Delsarte–Yudin bounds for 54 pure states on ℂP² with the soft-core repulsion 1/(1 + (r/0.6)⁶)

N = 54 pure states of a system with 3 levels act as classical particles. Unit vectors x and y have the distance r = √(1 − |⟨x,y⟩|²). The energy E sums 1/(1 + (r/0.6)⁶) over all 1431 pairs, and E₀ is its minimum. Particles may coincide.

Bounds are rounded outwards (lower ones down, upper ones up). Gaps and the slack on the trial come from the printed bounds.

Write 1/(1 + (r/0.6)⁶) as f(t), with t = |⟨x,y⟩|². The zonal polynomials of ℂP² are P₁ = (3t − 1)/2, P₂ = (10t² − 8t + 1)/3, P₃ = (35t³ − 45t² + 15t − 1)/4, P₄ = (126t⁴ − 224t³ + 126t² − 24t + 1)/5, P₅ = (462t⁵ − 1050t⁴ + 840t³ − 280t² + 35t − 1)/6, … By the addition theorem, each structure factor S_k = 1 + (1/27) Σ_pairs P_k(t) is a sum of squares. For h = Σ c_k P_k,
E = 1458 c₀ − 27 h(1) + Σ_pairs (f − h) + 27 Σ_(k≥1) c_k S_k,
so E₀ ≥ 1458 c₀ − 27 h(1) if h ≤ f and c₁, c₂, … ≥ 0. Numerically f = 0.221 + 0.608 P₁ + 0.457 P₂ + 0.00234 P₃ − 0.225 P₄ − 0.148 P₅ + 0.000264 P₆ + … The negative P₄ term rules out h = f.

Linear programs find h, and interval arithmetic proves h ≤ f. The dual optimum (uncertified) gives a particle w partners at each contact point t, and its first negative S_k shows the least degree worth trying next.
degree | t (w) with w ≥ 0.01 | f(t) | lower bound | next S_k ≤ −0.002 (k ≤ 20) | seconds
1 | 0.321 (53) | 0.13 | 185.4 | S₂ = −8.5 | 0.06
2 | 0 (14.1), 0.411 (37.2), 1 (1.7) | 0.045, 0.186, 1 | 250.00 | S₃ = −0.86 | 0.04
3 | 0 (13.5), 0.4 (37.5), 1 (2) | 0.045, 0.178, 1 | 250.10 | S₅ = −0.43 | 0.05
5 | 0.006 (14), 0.403 (37.1), 1 (2) | 0.045, 0.18, 1 | 250.48 | – | 0.06

The best of 300 descents puts the particles on 18 sites, to within r = 0.02: 2 sites holding 4, 14 sites holding 3 and 2 sites holding 2. Between sites t runs from 2×10⁻⁵ to 0.509. Its S_k start 0.0064, 0.0095, 0.76, 8.0, 0.49, 3.2. Its verified energy gives 250.48 ≤ E₀ ≤ 253.17. Random positions average 316.50, so the correlation energy (the amount that the upper bound saves) is 63.33. Relative to the correlation energy, the gap is 107% at degree 1, 5.0% at 2, 4.8% at 3 and 4.2% at 5.

A short certificate is exactly
h = 0.1899 + 0.493 P₁ + 0.309 P₂ + 0.008 P₃,
with h ≤ f proved on 13 subintervals. It has h(1) = 0.9999 against f(1) = 1, so E₀ ≥ 249.87. Its slack on the trial is 3.30. From unrounded values, the S_k supply 10.0% of that, including S₁ (2.6%), S₂ (2.4%) and S₃ (5.0%). The table shares out the rest, assigning the trial's pairs to the nearest local minimum of f − h.
t | P₁, P₂, P₃ | f | h | pairs | share of slack
0 | −0.5, 0.333, −0.25 | 0.0446 | 0.0444 | 362 | 22.1%
0.4 | 0.1, −0.2, 0.01 | 0.1776 | 0.1775 | 1013 | 67.7%
1 | 1, 1, 1 | 1.0000 | 0.9999 | 56 | 0.2%

The same h gives E₀ ≥ 0.09495N² − 0.49995N for every N.
N | lower | trial's sites × occupancy | upper
52 | 230.74 | 1×4 + 14×3 + 3×2 | 233.89
53 | 240.21 | 1×4 + 15×3 + 2×2 | 243.42
54 | 249.87 | 2×4 + 14×3 + 2×2 | 253.17
55 | 259.72 | 2×4 + 15×3 + 1×2 | 263.20
56 | 269.76 | 3×4 + 14×3 + 1×2 | 273.36

Must particles come close? If all pairs have r ≥ r₀, h ≤ f is only needed there, and degree 20 gives E ≥ 250.81 for r₀ = 0.05, E ≥ 251.84 for r₀ = 0.1 and E ≥ 256.21 for r₀ = 0.2. The last exceeds the upper bound, so every ground state has a pair with r < 0.2.